Temple and Schur bounds for Cr₄V as a bow tie

Site 1 is V⁴⁺ (s = 1/2); sites 2, 3, 4, 5 are Cr³⁺ (s = 3/2). H = Σ J Sᵢ·Sⱼ over 6 bonds (model values, cm⁻¹):
J = 11 on 1–4
J = 10 on 1–2, 1–3, 1–5
J = 7 on 2–3
J = 4 on 4–5
Bound E(S), the lowest energy of total spin S, and find the ground state's spin.

Bounds are rounded outwards (lower ones down, upper ones up), and the squared elements w and the terms of Schur's sum are rounded up. Errors and differences come from the printed numbers.

With S(…) summing spins, H is H₀ = 7 S₂·S₃ + 4 S₄·S₅ + 10 S₁·S(2,3,4,5) plus V = S₁·S₄. If S(2,3), S(4,5) and S(2,3,4,5) have spins a, b and c, H₀ has Kambe's levels ε = 3.5 a(a+1) + 2 b(b+1) − 5 c(c+1) + 5 S(S+1) − 45. Also S₁·S₄ ≥ −(1/2)×(3/2 + 1) = −1.25.

By Weyl, a sector's nth level is at least its nth ε − 1.25; ρ is this bound for n = 2. Its first Kambe state has ⟨H⟩ = η ≥ E, where each bond of V adds J × projection factors × the dot product of the groups it joins. V's squared elements w to other states follow from 6j symbols, and only nonzero ones are listed. Temple gives E ≥ η − Σw/(ρ − η) if η < ρ. The Schur complement gives E ≥ L if L < ρ and Σ w/(ε − 1.25 − L) ≤ η − L.

S = 1/2, 13 multiplets: (a, b, c) = (0, 1, 1) at ε = −47.25, (1, 0, 1) at −44.25, (0, 0, 0) at −41.25, (1, 1, 1) at −40.25, …
  η = −47.25 + 1×(1/2)×(−1) = −47.75, and ρ = −45.5.
  To (0, 0, 0) at −41.25: w = 15/16 = 0.9375
  Temple: E ≥ −47.75 − 0.9375/2.25 ≥ −48.167.
  Schur: L = −47.923 works, as 0.9375/5.423 ≤ 0.1729 ≤ 0.173.

S = 3/2, 20 multiplets: (a, b, c) = (1, 1, 2) at ε = −45.25, (0, 2, 2) at −44.25, (1, 2, 2) at −37.25, (2, 0, 2) at −35.25, …
  η = −45.25 + 1×(1/4)×(−3/2) = −45.625, and ρ = −45.5.
  To (1, 2, 2) at −37.25: w = 9/80 = 0.1125
  To (1, 0, 1) at −29.25: w = 25/32 < 0.7813
  To (1, 1, 1) at −25.25: w = 5/64 < 0.07813
  To (1, 2, 1) at −17.25: w = 1/80 = 0.0125
  Temple: E ≥ −45.625 − 0.98443/0.125 ≥ −53.501, worse than Weyl's −46.5.
  Schur: L = −45.697 works, as 0.1125/7.197 + 0.7813/15.197 + 0.07813/19.197 + 0.0125/27.197 ≤ 0.0157 + 0.0515 + 0.0041 + 0.0005 = 0.0718 ≤ 0.072.

Diagonalization certifies −47.891165 ≤ E(1/2) ≤ −47.891164. Errors from that upper end, relative to η − E ≈ −47.75 + 47.891164 = 0.141164, with Schur and Ritz keeping the lowest Kambe states exactly:
  Weyl: ≥ −48.5 (431%)
  Temple: ≥ −48.167 (195%)
  1 to 2 states: ≥ −47.923 (23%), ≤ −47.75 (100%)
  3 states: ≥ −47.891165 (<0.01%), ≤ −47.891164 (<0.01%)
Second-order perturbation theory, −47.75 − 0.9375/6 ≈ −47.906, is too low by 11% of η − E.

For other spins Weyl gives E(5/2) ≥ −43.5 from (1, 2, 3), E(7/2) ≥ −36.5 from (1, 3, 4), E(9/2) ≥ −27.5 from (2, 3, 5), and no less for the rest. So S = 1/2 is lowest, by between −45.697 + 47.891164 = 2.194164 and −45.625 + 47.891165 = 2.266165 cm⁻¹.